Temple's bound as a function of the coupling for a Coulomb-plus-quadratic potential in four dimensions

A particle in four dimensions has H = −∇² + V with V = −3/r + gP and P = r² (ħ²/2m = 1). E₀ is its lowest energy. Enclose E₀ by explicit functions of a small g ≥ 0.

Bounds are rounded outwards (lower ones down, upper ones up). Percentage gaps come from the rounded numbers as printed.

The ground state has no node, so work among radial states. Here ∇²ψ = ψ″ + 3ψ′/r, with weight r³.

At g = 0, φ = e^(−r) has energy −1 and the next level is −9/25. As P ≥ 0, the next level stays at or above −9/25. Averaging over the normalized φ², ⟨rⁿ⁺¹⟩/⟨rⁿ⟩ = (n + 4)/2, so ⟨r²⟩ = 5, ⟨r³⟩ = 15, ⟨r⁴⟩ = 105/2, ⟨r⁵⟩ = 210, ⟨r⁶⟩ = 945, ⟨r⁷⟩ = 4725, ⟨r⁸⟩ = 51975/2, ⟨r⁹⟩ = 155925 and ⟨r¹⁰⟩ = 2027025/2. Then
  ⟨P⟩ = ⟨r²⟩ = 5
  ⟨P²⟩ = ⟨r⁴⟩ = 105/2
so for g < 16/125, Temple's inequality puts E₀ between η = 5g − 1 and η − (55/2)g²/(16/25 − 5g).

The state ψ = (1 + gh)φ with h = −r³/6 − 5r²/8 + 45/8 has ⟨h⟩ = 0 and cancels the first order, leaving (H − η)ψ = g²Rφ with R = (P − 5)h = −r⁵/6 − 5r⁴/8 + 5r³/6 + 35r²/4 − 225/8. Here
  ⟨h²⟩ = ⟨r⁶/36 + 5r⁵/24 + 25r⁴/64 − 15r³/8 − 225r²/32 + 2025/64⟩ = 105/4 + 175/4 + 2625/128 − 225/8 − 1125/32 + 2025/64 = 7535/128
  ⟨R⟩ = ⟨−r⁵/6 − 5r⁴/8 + 5r³/6 + 35r²/4 − 225/8⟩ = −35 − 525/16 + 25/2 + 175/4 − 225/8 = −635/16
  ⟨hR⟩ = ⟨r⁸/36 + 5r⁷/24 + 145r⁶/576 − 35r⁵/12 − 575r⁴/64 + 75r³/8 + 4275r²/64 − 10125/64⟩ = 5775/8 + 7875/8 + 15225/64 − 1225/2 − 60375/128 + 1125/8 + 21375/64 − 10125/64 = 150575/128
  ⟨R²⟩ = ⟨r¹⁰/36 + 5r⁹/24 + 65r⁸/576 − 95r⁷/24 − 1475r⁶/144 + 575r⁵/24 + 3575r⁴/32 − 375r³/8 − 7875r²/16 + 50625/64⟩ = 225225/8 + 259875/8 + 375375/128 − 149625/8 − 154875/16 + 20125/4 + 375375/64 − 5625/8 − 39375/16 + 50625/64 = 5594975/128
So the squared norm is N = 1 + 7535g²/128, and the form of H − η is q = 150575g³/128 − 635g²/16. With Δ = 16/25 − 5g, Temple's inequality reads (Δq − g⁴⟨R²⟩)/(ΔN − q) ≤ E₀ − η ≤ q/N while ΔN > q, that is
  (−127g²/5 + 15221g³/16 − 3173925g⁴/64)/(16/25 − 5g + 6189g²/80 − 94125g³/64) ≤ E₀ − η ≤ (150575g³/128 − 635g²/16)/(1 + 7535g²/128)
Both sides start with the second-order term −635g²/16.

The earlier formula gives the better lower bound at g = 1/43. At three couplings, the best bounds on E₀ and their gap as a share of the second-order term are
g | lower | upper | numerical (uncertified) | size of that term | gap
1/213 | −0.977312 | −0.977277 | −0.977301 | 0.000875 | 4.0%
1/85 | −0.94613 | −0.94472 | −0.94541 | 0.00549 | 26%
1/43 | −0.9122 | −0.8901 | −0.8977 | 0.0215 | 103%